The quadrupole moment Θ_xx of phenylborane from density matrices under an energy cap

Phenylborane, C₆H₇B, is the planar ring C(BH₂)–CH–CH–CH–CH–CH, numbered 1 to 6 in that order, with B7 on C1. The ring atoms lie on a circle in the yz plane, with z pointing from its centre to C1 and numbers increasing from +z towards +y, and outside bonds are radial (120° angles within substituents). Its bonds, and their symmetric copies, are C1–C2 = 1.41, C2–C3 = 1.40, C3–C4 = 1.40, C1–B7 = 1.54, B–H = 1.19 and C–H = 1.09 Å. Ĥ is the Coulomb Hamiltonian of 6 π electrons (42 more are frozen) in 7 orbitals: π₁² π₂² π₃² of Hartree–Fock (RHF) in cc-pVDZ, and the 4 virtual π combinations closest to the STO-3G space. Its rounded integrals define a finite-basis problem, not the continuum one. Energies are in mEh, with totals counted from E(RHF) = −255.979 Eh. The Fock levels are π₁ −502, π₂ −344 (34% on C1), π₃ −338 (26% each on C3 and C5), π₄ 153 (48% on B7), π₅ 237 (26% each on C2 and C6), π₆ 311 (39% on B7) and π₇ 476 (24% on C1). Percentages are uncertified weights of orbitals on atoms and, below, of vectors in excitations i → a of the RHF determinant (only the largest are listed).

ψ is the lowest of 260 ¹A₁ states (in C₂v), and A is the quadrupole moment Θ_xx, ½Σq(3x² − r²) over all charges q, about the centre of nuclear charge (in ea₀²). Operators are projected on these states. Enclose ⟨A⟩ in ψ by semidefinite programs over the 365 elements of the one- and two-electron density matrices, given the electron number N, the spin S and an upper bound U on the energy. Bounds are rounded outwards. Widths are taken from the printed bounds; other table entries, intermediate steps and diagnostics use unrounded values.

The one-electron matrix of A has the rounded eigenvalues 0.23, 1.62, 1.82, 3.38, 3.81, 4.98, 10.26, and the nuclei and frozen electrons add −16.41. Filling the unrounded ones from either end with 3 pairs gives A₋ = −9.1 ≤ A ≤ A₊ = 21.7. Shell by shell, RHF gives −16.411 (nuclei and frozen electrons) + 2×1.653 (π₁) + 2×2.407 (π₂) + 2×2.255 (π₃) ≈ −3.78. Every state has ⟨O†O⟩ ≥ 0 for O ~ aa (D), a†a† (Q) and a†a (G), and ⟨O†O + OO†⟩ ≥ 0 for aaa (T1) and a†aa (T2). For O ~ a†a that keep its spin and spatial symmetry, the eigenstate ψ also obeys 11 Brillouin equations ⟨[Ĥ, O]⟩ = 0 (B) and, being the lowest, stability, ⟨[O†, [Ĥ, O]]⟩ ≥ 0 (St). So ⟨A⟩ lies between the extremes of A over all density matrices that pass these tests and have ⟨Ĥ⟩ ≤ U; no gap is needed. With U = −64.91, from full CI, verified dual solutions give these intervals, whose widths are in units of 0.204, the distance from RHF's −3.782 to the uncertified true −3.578:
conditions | largest block | seconds | energy ≥ | ⟨A⟩ | width
D and occupations ≤ 2 | 18 | 0.43 | −986 | [−8.1, 15.7] | 120
DQ | 18 | 0.63 | −292 | [−5.4, 7.8] | 65
DQG | 29 | 1.2 | −76 | [−4.4, −2.3] | 10
DQG + B | 29 | 1.2 | −76 | [−3.80, −3.02] | 3.8
DQG + T1 + T2 | 185 | 26 | −65.28 | [−3.74, −3.39] | 1.7
DQG + T1 + T2 + B | 185 | 27 | −65.28 | [−3.63, −3.51] | 0.59

B removes 63% of the DQG width. It cannot raise the energy bound, since the relaxed set is closed under orbital rotations. T1 and T2 take the distance from that bound to U from 11.09 to 0.37, for which a square-root law predicts a width of 2.1×√(0.37/11.09) ≈ 0.38; it is 0.35. Keeping occupations between 0 and 2, DQG + B gives [−3.9, −1.7] without D, [−3.83, −2.95] without Q and [−4.1, 5.9] without G.

On states of this N and S, with the squares O†O sorted by O's spin, the DQG certificates read, with rounded multipliers, A + 4.4 ⪰ 0.0321(U − Ĥ) + squares, whose mean in ψ includes 41% from singlet G, 32% from triplet G and 10% from singlet D; and −2.3 − A ⪰ 0.0608(U − Ĥ) + squares, whose mean in ψ includes 37% from singlet G, 30% from triplet G and 16% from singlet D. DQG's extreme one-electron density matrices (uncertified) differ most in:
element | of A | at the minimum | in ψ | at the maximum
π₂–π₆ | 1.65 | −0.134 | 0.007 | 0.141
π₂–π₄ | 0.36 | −0.058 | −0.019 | 0.088
π₃–π₅ | 1 | −0.098 | −0.012 | 0.037
π₁–π₄ | 0.72 | −0.060 | −0.005 | 0.059
The minimum has |⟨[Ĥ, O]⟩| = 150 for the rotation of π₂ into π₆, and a violated doublet T2 condition, led by a†(π₄) a(π₇) a(π₃). The maximum has |⟨[Ĥ, O]⟩| = 130 for the rotation of π₂ into π₆, and a violated doublet T2 condition, led by a†(π₅) a(π₇) a(π₃).

Looser caps give these intervals, beside the extremes over genuine states under the same cap:
cap U | all ¹A₁ states (uncertified) | DQG | DQG + B | DQG + B + St
none | – | [−9.1, 21.7] | [−4.6, 20.8] | [−4.1, 11.7]
0 (RHF) | [−5.3, −0.3] | [−5.4, 0.3] | [−4.1, −1.3] | [−4.0, −1.3]
−61.1 (CISD) | [−4.1, −3.0] | [−4.5, −2.1] | [−3.83, −2.90] | [−3.81, −2.90]
−64.91 (full CI) | [−3.606, −3.549] | [−4.4, −2.3] | [−3.80, −3.02] | [−3.79, −3.02]

Under the RHF and CISD caps, DQG + B gives a narrower interval than perfect knowledge of which density matrices belong to states would. With no cap, B and St leave 51% of DQG's interval, and B alone 82%. The RHF value, −3.782, is first excluded by DQG + T1 + T2, and DQG + T1 + T2 + B proves that correlation in this space raises ⟨A⟩ by 0.15 to 0.28 ea₀². ⟨A⟩ is negative, as DQG is the first to prove.